Do the charges −1, −0.95 and 1.1 bind at masses 1, 0.8 and 1?

In the 3D continuum (ħ = 1), three particles with masses 1, 0.8 and 1 and charges −1, −0.95 and 1.1 have
H = p₁²/2 + 5p₂²/8 + p₃²/2 + 0.95/r₁₂ − 1.1/r₁₃ − 1.045/r₂₃.
E is the bottom of the spectrum at zero total momentum, with no exchange symmetry imposed.

Final and intermediate bounds are rounded outwards (lower ones down, upper ones up), with their coefficients rounded in the safe direction. Percentages come from the printed numbers.

1. The threshold. The atom 13 has reduced mass 1/2 and energy −0.3025 and the atom 23 has reduced mass 4/9 and energy −43681/180000, so binding means E < −0.3025. Far away, particle 2 feels −0.095/r, which guarantees some binding but not how much.

2. One exponential. Any state's mean energy bounds E from above. Put r₁₂ = x + y, r₁₃ = x + z, r₂₃ = y + z, with volume r₁₂r₁₃r₂₃ dx dy dz. For the weight exp(−αx − βy − γz), let Π = αβγ. In units of 1/Π³, the overlap (the integral of 1) is 2(α + β + γ)(αβ + αγ + βγ) − 4Π, and the integral of 1/r₁₂ is 2α²β² + (α + β + γ)Π. By parts, ψ = e^(−F) has ⟨p²⟩ = ⟨∇²F⟩/2. Between two exponentials with exponents a, b and a′, b′ at a particle, its p² gives (a + b)(a′ + b′) − (ab′ + a′b)(1 − cos θ), with θ the angle there, and the integral of 1 − cos θ₁ is 4α²(β + γ). Take ψ = exp(−3r₁₃ − r₂₃/2).
ψ² has (α, β, γ) = (6, 1, 7), Π = 42 and overlap 2·14·55 − 4·42 = 1372. 1/r₁₂ gives 2·6² + 588 = 660, 1/r₁₃ gives 2·42² + 588 = 4116 and 1/r₂₃ gives 2·7² + 588 = 686.
Then p₁² gives 3·4116 = 12348, p₂² gives (1/2)·686 = 343 and p₃² gives 3·4116 + (1/2)·686 = 12691. The kinetic energy is (1/2)·12348 + (5/8)·343 + (1/2)·12691 = 101871/8 and the net attraction is −0.95·660 + 1.1·4116 + 1.045·686 = 4617.47.
Multiplying the exponents by λ gives ⟨H⟩ ≤ 9.28125λ² − 3.36550λ. At λ ≈ 0.1813, E ≤ −3.36550²/(4·9.28125) ≤ −0.30509. That is 0.86% below −0.3025.

3. Two exponentials. Take ψ = φ + 0.8χ, with φ = exp(r₁₂ − 6r₁₃ − 10r₂₃) and χ = exp(−10r₁₃ − 2r₂₃).
φ² has (α, β, γ) = (10, 18, 32), Π = 5760 and overlap 2·60·1076 − 4·5760 = 106080. 1/r₁₂ gives 2·180² + 345600 = 410400, 1/r₁₃ gives 2·320² + 345600 = 550400 and 1/r₂₃ gives 2·576² + 345600 = 1009152.
Then p₁² gives −410400 + 6·550400 = 2892000, p₂² gives −410400 + 10·1009152 = 9681120 and p₃² gives 6·550400 + 10·1009152 = 13393920. The kinetic energy is (1/2)·2892000 + (5/8)·9681120 + (1/2)·13393920 = 14193660 and the net attraction is −0.95·410400 + 1.1·550400 + 1.045·1009152 = 1270123.84.
φχ has (α, β, γ) = (15, 11, 28), Π = 4620 and overlap 2·54·893 − 4·4620 = 77964. 1/r₁₂ gives 2·165² + 249480 = 303930, 1/r₁₃ gives 2·420² + 249480 = 602280 and 1/r₂₃ gives 2·308² + 249480 = 439208. The three 1 − cos θ give 35100, 20812 and 81536.
Then p₁² gives 50·77964 + 10·35100 = 4249200, p₂² gives 18·77964 + 2·20812 = 1444976 and p₃² gives 192·77964 − 112·81536 = 5837056. The kinetic energy is (1/2)·4249200 + (5/8)·1444976 + (1/2)·5837056 = 5946238 and the net attraction is −0.95·303930 + 1.1·602280 + 1.045·439208 = 832746.86.
χ² has (α, β, γ) = (20, 4, 24), Π = 1920 and overlap 2·48·656 − 4·1920 = 55296. 1/r₁₂ gives 2·80² + 92160 = 104960, 1/r₁₃ gives 2·480² + 92160 = 552960 and 1/r₂₃ gives 2·96² + 92160 = 110592.
Then p₁² gives 10·552960 = 5529600, p₂² gives 2·110592 = 221184 and p₃² gives 10·552960 + 2·110592 = 5750784. The kinetic energy is (1/2)·5529600 + (5/8)·221184 + (1/2)·5750784 = 5778432 and the net attraction is −0.95·104960 + 1.1·552960 + 1.045·110592 = 624112.64.
Relative to φ², the other two have the weights 1.6·(96/77)³ ≈ 3.100713 and 0.64·3³ = 17.28. The sums are about 1303340 for the norm, 132483000 for the kinetic energy and 14636900 for the attraction.
Multiplying the exponents by λ gives ⟨H⟩ ≤ 101.649λ² − 11.2303λ. At λ ≈ 0.05524, E ≤ −11.2303²/(4·101.649) ≤ −0.31018.

Result: E ≤ −0.31018. The system is bound by at least 0.31018 − 0.3025 = 0.00768, or about 2.5% of the atom's binding energy. A large basis gives −0.31418 (uncertified), so the proof finds about 66% of the binding.
Step 3's state has ⟨1/r₁₂⟩ ≤ 0.135, ⟨1/r₁₃⟩ ≈ 0.507 and ⟨1/r₂₃⟩ ≈ 0.181. So it stays below −0.3025 while the coefficient of 1/r₁₂ is under 0.95 + 0.00768/0.135 ≥ 1.006.

Second case. Three particles with masses 1, 0.8 and 1 and charges −1, −1.05 and 1.1 have
H = p₁²/2 + 5p₂²/8 + p₃²/2 + 1.05/r₁₂ − 1.1/r₁₃ − 1.155/r₂₃.

1. The threshold. The atom 13 has reduced mass 1/2 and energy −0.3025 and the atom 23 has reduced mass 4/9 and energy −0.29645, so binding means E < −0.3025. Far away, particle 2 feels −0.105/r, which guarantees some binding but not how much.

2. One exponential. Take ψ = exp(−2r₁₃ − r₂₃/2).
ψ² has (α, β, γ) = (4, 1, 5), Π = 20 and overlap 2·10·29 − 4·20 = 500. 1/r₁₂ gives 2·4² + 200 = 232, 1/r₁₃ gives 2·20² + 200 = 1000 and 1/r₂₃ gives 2·5² + 200 = 250.
Then p₁² gives 2·1000 = 2000, p₂² gives (1/2)·250 = 125 and p₃² gives 2·1000 + (1/2)·250 = 2125. The kinetic energy is (1/2)·2000 + (5/8)·125 + (1/2)·2125 = 17125/8 and the net attraction is −1.05·232 + 1.1·1000 + 1.155·250 = 1145.15.
Multiplying the exponents by λ gives ⟨H⟩ ≤ 4.28125λ² − 2.2903λ. At λ ≈ 0.2675, E ≤ −2.2903²/(4·4.28125) ≤ −0.30630. That is 1.3% below −0.3025.

3. Two exponentials. Take ψ = φ + 2χ/3, with φ = exp(−3r₁₃ − r₂₃) and χ = exp(−r₁₃ − 3r₂₃).
φ² has (α, β, γ) = (6, 2, 8), Π = 96 and overlap 2·16·76 − 4·96 = 2048. 1/r₁₂ gives 2·12² + 1536 = 1824, 1/r₁₃ gives 2·48² + 1536 = 6144 and 1/r₂₃ gives 2·16² + 1536 = 2048.
Then p₁² gives 3·6144 = 18432, p₂² gives 2048 and p₃² gives 3·6144 + 2048 = 20480. The kinetic energy is (1/2)·18432 + (5/8)·2048 + (1/2)·20480 = 20736 and the net attraction is −1.05·1824 + 1.1·6144 + 1.155·2048 = 7208.64.
φχ has (α, β, γ) = (4, 4, 8), Π = 128 and overlap 2·16·80 − 4·128 = 2048. 1/r₁₂ gives 2·16² + 2048 = 2560, 1/r₁₃ gives 2·32² + 2048 = 4096 and 1/r₂₃ gives 2·32² + 2048 = 4096. The three 1 − cos θ give 768, 768 and 2048.
Then p₁² gives 3·2048 = 6144, p₂² gives 3·2048 = 6144 and p₃² gives 16·2048 − 10·2048 = 12288. The kinetic energy is (1/2)·6144 + (5/8)·6144 + (1/2)·12288 = 13056 and the net attraction is −1.05·2560 + 1.1·4096 + 1.155·4096 = 6548.48.
χ² has (α, β, γ) = (2, 6, 8), Π = 96 and overlap 2·16·76 − 4·96 = 2048. 1/r₁₂ gives 2·12² + 1536 = 1824, 1/r₁₃ gives 2·16² + 1536 = 2048 and 1/r₂₃ gives 2·48² + 1536 = 6144.
Then p₁² gives 2048, p₂² gives 3·6144 = 18432 and p₃² gives 2048 + 3·6144 = 20480. The kinetic energy is (1/2)·2048 + (5/8)·18432 + (1/2)·20480 = 22784 and the net attraction is −1.05·1824 + 1.1·2048 + 1.155·6144 = 7433.92.
Relative to φ², the other two have the weights (4/3)·(3/4)³ = 9/16 and (4/9)·1³ = 4/9. The sums are about 4110.22 for the norm, 38206.2 for the kinetic energy and 14196.1 for the attraction.
Multiplying the exponents by λ gives ⟨H⟩ ≤ 9.29542λ² − 3.45385λ. At λ ≈ 0.1858, E ≤ −3.45385²/(4·9.29542) ≤ −0.32083.

Result: E ≤ −0.32083. The system is bound by at least 0.32083 − 0.3025 = 0.01833, or about 6.1% of the atom's binding energy. A large basis gives −0.32748 (uncertified), so the proof finds about 73% of the binding.
Step 3's state has ⟨1/r₁₂⟩ ≤ 0.185, ⟨1/r₁₃⟩ ≈ 0.423 and ⟨1/r₂₃⟩ ≈ 0.320. So it stays below −0.3025 while the coefficient of 1/r₁₂ is under 1.05 + 0.01833/0.185 ≥ 1.149.